Bounds on the charge dispersion of a superconducting island with Josephson energy −6 cos φ − 0.2 cos 2φ + 2.4 cos 3φ + 1.2 cos 6φ

A superconducting island has H = 4(n − g)² + V in units of its charging energy e²/2C, with V = −6 cos φ − 0.2 cos 2φ + 2.4 cos 3φ + 1.2 cos 6φ. The phase φ has period 2π, and n = −i d/dφ counts Cooper pairs, with no cut-off. The offset charge is g. Bound the charge dispersion, Δ, which is the ground energy at g = ½ minus that at g = 0.

Bounds, including derived ones, are rounded outwards (lower ones down, upper ones up). The relative width of Δ's interval comes from the printed numbers.

Gauging g away makes ψ periodic at g = 0 and antiperiodic at g = ½. Let E₀ be the lowest periodic level, and E₊ and E₋ the lowest even and odd antiperiodic ones, so that Δ = min(E₊, E₋) − E₀. In z = cos φ, V = 38.4z⁶ − 57.6z⁴ + 9.6z³ + 21.2z² − 13.2z − 1. Each of these states has the sign of a known function G, so μₜ = ∫zᵗ Gψ dφ are moments of a positive measure (Handy and Bessis). Write (H − E)Gh = GR, with primes for d/dz. Then ∫GRψ = 0 for h = zᵗ is their recursion, and their Hankel minors are nonnegative.
For E₀, with G = 1 and μ₀ = 1:
  R = (4z² − 4)h″ + 4zh′ + (38.4z⁶ − 57.6z⁴ + 9.6z³ + 21.2z² − 13.2z − 1 − E)h
  38.4μₜ₊₆ − 57.6μₜ₊₄ + 9.6μₜ₊₃ + 21.2μₜ₊₂ − 13.2μₜ₊₁ + [(2t + 1)(2t − 1) − E]μₜ − 4t(t − 1)μₜ₋₂ = 0
  μ₆ = (5 + 5E + 66μ₁ − 106μ₂ − 48μ₃ + 288μ₄)/192
  μ₇ = (−15μ₁ + 5Eμ₁ + 66μ₂ − 106μ₃ − 48μ₄ + 288μ₅)/192
  μ₈ = (95 + 15E + 198μ₁ − 468μ₂ + 10Eμ₂ − 12μ₃ + 652μ₄ − 96μ₅)/384
  μ₄μ₆ − μ₅² = (5μ₄ + 5Eμ₄ + 66μ₁μ₄ − 106μ₂μ₄ − 48μ₃μ₄ + 288μ₄² − 192μ₅²)/192 ≥ 0
For E₊, with G = cos(φ/2) and μ₀ = 1:
  R = (4z² − 4)h″ + (8z − 4)h′ + (38.4z⁶ − 57.6z⁴ + 9.6z³ + 21.2z² − 13.2z − E)h
  38.4μₜ₊₆ − 57.6μₜ₊₄ + 9.6μₜ₊₃ + 21.2μₜ₊₂ − 13.2μₜ₊₁ + [4t(t + 1) − E]μₜ − 4tμₜ₋₁ − 4t(t − 1)μₜ₋₂ = 0
  μ₆ = (5E + 66μ₁ − 106μ₂ − 48μ₃ + 288μ₄)/192
  μ₇ = (20 − 40μ₁ + 5Eμ₁ + 66μ₂ − 106μ₃ − 48μ₄ + 288μ₅)/192
  μ₈ = (80 + 15E + 278μ₁ − 558μ₂ + 10Eμ₂ − 12μ₃ + 652μ₄ − 96μ₅)/384
  μ₄μ₆ − μ₅² = (5Eμ₄ + 66μ₁μ₄ − 106μ₂μ₄ − 48μ₃μ₄ + 288μ₄² − 192μ₅²)/192 ≥ 0
For E₋, with G = sin(φ/2) and μ₀ = 1:
  R = (4z² − 4)h″ + (8z + 4)h′ + (38.4z⁶ − 57.6z⁴ + 9.6z³ + 21.2z² − 13.2z − E)h
  38.4μₜ₊₆ − 57.6μₜ₊₄ + 9.6μₜ₊₃ + 21.2μₜ₊₂ − 13.2μₜ₊₁ + [4t(t + 1) − E]μₜ + 4tμₜ₋₁ − 4t(t − 1)μₜ₋₂ = 0
  μ₆ = (5E + 66μ₁ − 106μ₂ − 48μ₃ + 288μ₄)/192
  μ₇ = (−20 − 40μ₁ + 5Eμ₁ + 66μ₂ − 106μ₃ − 48μ₄ + 288μ₅)/192
  μ₈ = (80 + 15E + 118μ₁ − 558μ₂ + 10Eμ₂ − 12μ₃ + 652μ₄ − 96μ₅)/384
  μ₄μ₆ − μ₅² = (5Eμ₄ + 66μ₁μ₄ − 106μ₂μ₄ − 48μ₃μ₄ + 288μ₄² − 192μ₅²)/192 ≥ 0

An h with R > 0 contradicts this, and so excludes E. For G = 1 and E = −3.2,
  h = −z⁶ + z⁴ − 0.5z³ + 0.4z² + 2.2z + 2.3
  h′ = −6z⁵ + 4z³ − 1.5z² + 0.8z + 2.2
  h″ = −30z⁴ + 12z² − 3z + 0.8
  R = −38.4z¹² + 96z¹⁰ − 28.8z⁹ − 63.44z⁸ + 136.08z⁷ − 64.52z⁶ − 146.68z⁵ + 89.92z⁴ + 44.34z³ − 21z² − 4.72z + 1.86
R is positive for −1 < z < 1, with minimum 0.066 at z ≈ 0.337. As h > 0 too, the local energy E + R/h exceeds E, and E₀ > −3.2 (Barta).
For G = 1 and E = −2.3,
  h = z⁶ − z⁴ + 0.4z³ − 0.3z² − 2.8z − 1.7
  h′ = 6z⁵ − 4z³ + 1.2z² − 0.6z − 2.8
  h″ = 30z⁴ − 12z² + 2.4z − 0.6
  R = 38.4z¹² − 96z¹⁰ + 24.96z⁹ + 67.28z⁸ − 153.36z⁷ + 79.94z⁶ + 180.08z⁵ − 125.9z⁴ − 56.8z³ + 43.73z² − 2z + 0.19
R is positive for −1 < z < 1, with minimum 0.17 at z ≈ 0.0241. Here h changes sign at z ≈ −0.803. Kept only where h < 0, so that hR < 0, the test function is a trial state of energy below E, so E₀ < −2.3.
For G = cos(φ/2) and E = −2.9,
  h = −z⁶ + 1.2z⁴ − 0.7z³ + 0.01z² + 1.9z + 2.86
  h′ = −6z⁵ + 4.8z³ − 2.1z² + 0.02z + 1.9
  h″ = −30z⁴ + 14.4z² − 4.2z + 0.02
  R = −38.4z¹² + 103.68z¹⁰ − 36.48z⁹ − 89.936z⁸ + 138z⁷ − 42.932z⁶ − 116.024z⁵ + 82.436z⁴ + 12.774z³ − 13.379z² − 0.322z + 0.614
R is positive for −1 < z < 1, with minimum 0.016 at z ≈ 0.916. Also h > 0, so E₊ > −2.9.
For G = cos(φ/2) and E = −2.67,
  h = z⁶ − 1.1z⁴ + 0.46z³ + 0.2z² − 2.2z − 2.69
  h′ = 6z⁵ − 4.4z³ + 1.38z² + 0.4z − 2.2
  h″ = 30z⁴ − 13.2z² + 2.76z + 0.4
  R = 38.4z¹² − 99.84z¹⁰ + 27.264z⁹ + 92.24z⁸ − 134.736z⁷ + 36.95z⁶ + 128.912z⁵ − 78.945z⁴ − 34.1958z³ + 24.626z² − 0.606z + 0.0177
R is positive for −1 < z < 1, with minimum 0.014 at z ≈ 0.0127. Here h < 0, so the local energy E + R/h is below E, and E₊ < −2.67.
Together these prove only E₊ − E₀ < 0.53. The table has the best bounds found as more moments are used, each with an exactly checked h. Diagonalization guides the search for E.

moments up to | E₀ | E₊ | E₋ | Δ | seconds
z⁶ | [−6.7, 7.0] | [−5.7, 7.9] | [−5.7, 7.9] | ≤ 14.6 | 0.1
z⁸ | [−4.6, −0.01] | [−4.6, −0.9] | [0.9, 5.8] | ≤ 3.7 | 0.1
z¹⁰ | [−4.1, −1.6] | [−4.0, −1.6] | [1.1, 3.2] | ≤ 2.5 | 0.1
z¹² | [−3.12, −2.48] | [−2.88, −2.70] | [1.76, 2.62] | ≤ 0.42 | 0.1
z¹⁶ | [−2.840, −2.828] | [−2.7864, −2.7775] | [2.1221, 2.1287] | [0.0416, 0.0625] | 0.2
z²⁰ | [−2.83427, −2.83413] | [−2.782089, −2.782021] | [2.125460, 2.125512] | [0.052041, 0.052249] | 0.4
z²⁴ | [−2.8342016, −2.8341999] | [−2.78205380, −2.78205344] | [2.1254827, 2.1254845] | [0.05214610, 0.05214816] | 0.6

The last interval for Δ has a width of 4.0×10⁻⁵ times its midpoint. At g = ½ the ground state is even about φ = 0 in this gauge, and the first excitation energy lies in [4.90753614, 4.90753830].

The same method gives Δ as the capacitance is scaled, with V and the unit of energy kept.

factor | Δ
0.5 | [0.410166, 0.410225]
1 | [0.05214610, 0.05214816]
2 | [0.0031295, 0.0031308]
3 | [0.00039067, 0.00039090]